Free energy of a sixteen-vertex model on the square lattice

Each edge of the infinite square lattice is empty (0) or carries a bond (1). A vertex has Boltzmann weight 3 with no bond, two bonds at a right angle or four bonds; 1 with one bond or three bonds; and is otherwise forbidden. Bound κ = lim Z^(1/N), where Z sums these weights on a rectangle of N vertices, with the outgoing edges free. The free energy per vertex is −kT ln κ.

Bounds are rounded outwards (lower ones down, upper ones up), and the gaps between them come from the printed numbers.

Let λₙ and μₙ be the growth factors of Z per row on an open strip and on a cylinder, with rows of n vertices. Building Z column by column instead uses a matrix S that is symmetric, because the weights are mirror symmetric. Rayleigh's principle for S, with half of a strip as trial vector, gives κ^(n−m) ≥ λₙ/λₘ for even m < n, and tr Sⁿ gives κⁿ ≤ μₙ for even n (Calkin–Wilf).

Each growth factor is the top eigenvalue of a transfer matrix T, in which a row stands for the n edges that lead to the next. Rows equivalent under spatial symmetry or exchanging 0 with 1 form one class. Entry (i, j) sums the weights of all rows of class j that can follow one of class i. Rows that are forbidden, or that nothing can follow, are left out.

With no vertices a row is one free edge, so λ₀ = 2.
Strip of 1, on 0 alone: λ₁ = 13.
Strip of 2, on 00, 01: T = [49 40; 40 40], so λ₂ = (89 + √6481)/2 ≈ 84.752.
Cylinder of 2, joined both ways round, on 00, 01: T = [31 18; 18 22], so μ₂ = (53 + 9√17)/2 ≈ 45.054.
Strip of 3, on 000, 001, 010: T = [184 296 121; 148 296 112; 121 224 139] maps (38, 35, 30) to (20982, 19344, 16608), so 20982/38 ≤ λ₃ ≤ 16608/30. Numerically, λ₃ ≈ 552.70.
Cylinder of 3, on 000, 001: T = [92 213; 71 189], so μ₃ = (281 + √69901)/2 ≈ 272.69.
Strip of 4, on 0000, 0001, 0010, 0011, 0101, 0110: T = [697 1088 926 544 328 490; 544 1061 800 517 382 436; 463 800 899 436 364 418; 544 1034 872 616 310 472; 328 764 728 310 526 256; 490 872 836 472 256 562] maps (32, 29, 26, 30, 22, 27) to (114698, 104663, 93764, 108110, 79364, 97670), so 114698/32 ≤ λ₄ ≤ 97670/27. Numerically, λ₄ ≈ 3604.5.
Cylinder of 4, on 0000, 0001, 0011, 0101: T = [391 1008 584 130; 252 907 450 171; 292 900 584 112; 130 684 224 274] maps (45, 37, 40, 26) to (81631, 67345, 72712, 47242), so 81631/45 ≤ μ₄ ≤ 67345/37. Numerically, μ₄ ≈ 1818.2.
Strip of 5, on 00000, 00001, 00010, 00011, 00100, 00101, 00110, 01001, 01010, 01110: T = [2659 4040 3500 3968 1777 2456 3644 2888 985 1660; 2020 4094 2708 3644 1516 2645 3212 2969 904 1660; 1750 2708 3455 3104 1246 2384 2834 2492 1363 1372; 1984 3644 3104 4328 1552 2645 3428 2735 976 1516; 1777 3032 2492 3104 2200 2888 3266 2528 940 1345; 1228 2645 2384 2645 1444 3113 2096 2285 1336 1192; 1822 3212 2834 3428 1633 2096 3860 2816 796 1615; 1444 2969 2492 2735 1264 2285 2816 3563 688 976; 985 1808 2726 1952 940 2672 1592 1376 2065 1372; 1660 3320 2744 3032 1345 2384 3230 1952 1372 2209] maps (45, 41, 36, 42, 38, 32, 39, 34, 27, 37) to (1052392, 963580, 850981, 984946, 888844, 754717, 916339, 798097, 635188, 875461), so 1052392/45 ≤ λ₅ ≤ 875461/37. Numerically, λ₅ ≈ 23507.

Each eigenvalue lies between a Rayleigh quotient and the largest ratio (Tv)ᵢ/vᵢ of a positive vector (Collatz–Wielandt), and what follows uses those enclosures unrounded, or the exact values. The table skips some odd n, takes the best m, and gives the least gap so far in ln κ over the estimated entropy, Δ ≈ 1.11 per vertex.
n | m | κ ≥ | κ ≤ | gap/Δ | time
1 | 0 | 6.5000 | – | – | <0.01 s
2 | 0 | 6.5096 | 6.7123 | 2.8% | <0.01 s
3 | 2 | 6.5213 | – | 2.6% | <0.01 s
4 | 2 | 6.5214 | 6.5300 | 0.12% | <0.01 s
5 | 4 | 6.5215 | – | 0.12% | <0.01 s
6 | 4 | 6.52157 | 6.52218 | 0.0084% | <0.01 s
8 | 6 | 6.521578 | 6.521632 | 0.00075% | <0.01 s
10 | 8 | 6.5215782 | 6.5215835 | 7.3×10⁻⁵% | 0.02 s
12 | 10 | 6.52157821 | 6.52157878 | 7.9×10⁻⁶% | 0.05 s
14 | 12 | 6.521578216 | 6.521578278 | 8.6×10⁻⁷% | 0.2 s

Parity matters here: μ₃^(1/3) = 6.485 is below κ.

Altogether 1.8751164043 ≤ ln κ ≤ 1.8751164139. With all weights raised to the powers 1 ∓ 0.0002, μ₁₄ gives κ ≤ 6.520579764 and κ ≤ 6.522577014. As ln κ is convex in that power, chords to κ ≥ 6.521578216 bound its slope, the mean log weight per vertex: 0.76555 ≤ ⟨ln w⟩ ≤ 0.76571. So the entropy has 1.10940 ≤ ln κ − ⟨ln w⟩ ≤ 1.10957.